An electron in a ring with a magnetic field: local-energy bounds

In effective atomic units, H = ½(−i∇ + A)² acts in the 2D continuum region 1 < r < 3, with ψ = 0 on both walls. The vector potential A_φ = ½r describes a uniform field B = 1. States go as e^(imφ). Bound E, the lowest level with m = −2, from both sides. Levels are counted within that sector.

Bounds, including intermediate ones, are rounded outwards (lower ones down, upper ones up). Gaps and shortfalls come from the printed numbers.

Here ½(m/r + A_φ)² = 2/r² − 1 + 0.125r². Since −1 + 0.125r² ≥ −0.875, and the lowest level without it is at least 1.744, E ≥ 0.8690.

Put r = 1 + 2x and write the radial function as f(x). On 0 < x < 1,
  Hf = [−(1 + 4x + 4x²)f″ − (2 + 4x)f′ + (9 − 24x − 8x² + 32x³ + 16x⁴)f]/(8 + 32x + 32x²).
The boundary conditions are f(0) = 0 and f(1) = 0. If f > 0 inside, E lies between the extremes of the local energy e = Hf/f (Barta). For e to stay finite, f needs f″(0) = −2f′(0) and f″(1) = −(2/3)f′(1).

Degree 4 allows:
  f = x(1 − x)(5 − 2x²) = 5x − 5x² − 2x³ + 2x⁴,
  f′ = 5 − 10x − 6x² + 8x³,
  f″ = −10 − 12x + 24x²,
  (8 + 32x + 32x²)·Hf = 97x − 49x² + 22x³ + 138x⁴ − 112x⁵ − 160x⁶ + 32x⁷ + 32x⁸,
  e = (97 + 48x + 70x² + 208x³ + 96x⁴ − 64x⁵ − 32x⁶)/(40 + 160x + 144x² − 64x³ − 64x⁴).
Expand both polynomials in x^j(1 − x)^(6 − j):
j | numerator | denominator | ratio
0 | 97 | 40 | 2.43
1 | 630 | 400 | 1.58
2 | 1765 | 1544 | 1.14
3 | 2908 | 2912 | 1.00
4 | 3075 | 2808 | 1.10
5 | 1854 | 1296 | 1.43
6 | 423 | 216 | 1.96
The denominators are positive, so f has no other zero and e is a weighted mean of the ratios. Rows 3 and 0, rounded outwards, prove 0.99 ≤ E ≤ 2.43.

Degree 9 does better:
  f = x(1 − x)(5 + 6x² − 27x³ + 40x⁴ − 35x⁵ + 18x⁶ − 4x⁷) = 5x − 5x² + 6x³ − 33x⁴ + 67x⁵ − 75x⁶ + 53x⁷ − 22x⁸ + 4x⁹,
  f′ = 5 − 10x + 18x² − 132x³ + 335x⁴ − 450x⁵ + 371x⁶ − 176x⁷ + 36x⁸,
  f″ = −10 + 36x − 396x² + 1340x³ − 2250x⁴ + 2226x⁵ − 1232x⁶ + 288x⁷,
  (8 + 32x + 32x²)·Hf = 49x + 131x² + 426x³ − 1909x⁴ + 2241x⁵ + 479x⁶ − 4615x⁷ + 5154x⁸ − 2484x⁹ + 576x¹⁰ + 112x¹¹ − 224x¹² + 64x¹³,
  e = (49 + 180x + 606x² − 1303x³ + 938x⁴ + 1417x⁵ − 3198x⁶ + 1956x⁷ − 528x⁸ + 48x⁹ + 160x¹⁰ − 64x¹¹)/(40 + 160x + 208x² − 24x³ − 352x⁴ + 136x⁵ + 304x⁶ − 576x⁷ + 448x⁸ − 128x⁹).
Expand both polynomials in x^j(1 − x)^(11 − j):
j | numerator | denominator | ratio
0 | 49 | 40 | 1.225
1 | 719 | 600 | 1.198
2 | 5101 | 4008 | 1.273
3 | 20336 | 15648 | 1.300
4 | 50100 | 39344 | 1.273
5 | 82841 | 66552 | 1.245
6 | 96388 | 77392 | 1.245
7 | 79167 | 61992 | 1.277
8 | 44107 | 33512 | 1.316
9 | 15300 | 11664 | 1.312
10 | 2943 | 2376 | 1.239
11 | 261 | 216 | 1.208
Rows 1 and 8, rounded outwards, prove 1.198 ≤ E ≤ 1.317. Subdivision sharpens that to 1.208 ≤ E ≤ 1.286, with e least at x = 1.

The next level in the sector is Δ ≈ 3.79 higher. Polynomials fitted to flatten e about a numerical solution's energy, checked exactly, give:
degree | lower | upper | gap/Δ | seconds
6 | 1.09 | 1.50 | 0.11 | 0.009
8 | 1.250 | 1.295 | 0.012 | 0.01
10 | 1.2678 | 1.2744 | 0.0017 | 0.01
12 | 1.27064 | 1.27137 | 1.9e-4 | 0.02
15 | 1.270984 | 1.271010 | 6.9e-6 | 0.03
18 | 1.27099677 | 1.27099757 | 2.1e-7 | 0.04

At E ≈ 1.271 the eigenfunction's series begins x − x² + 1.14x³ − 6.81x⁴ + 17.7x⁵, and f/5 begins x − x² + 1.2x³ − 6.6x⁴ + 13.4x⁵. The printed f of degree 9 has ⟨r⟩ ≈ 2.005, against 2.003 for the eigenfunction (both uncertified). Its bounds are 0.021 Δ apart, while its mean energy is only 2.8e-6 Δ above E (from unrounded values). The comparison bound falls short of the best upper bound by 0.11 Δ (potential's minimum).

Local-energy bounds on the same level with ∂ψ/∂r = −σψ at r = 3:
σ | lower | upper
0 | 0.3298 | 0.3299
0.3 | 0.4701 | 0.4702
3 | 0.9641 | 0.9642
∞ (ψ = 0) | 1.2709 | 1.2710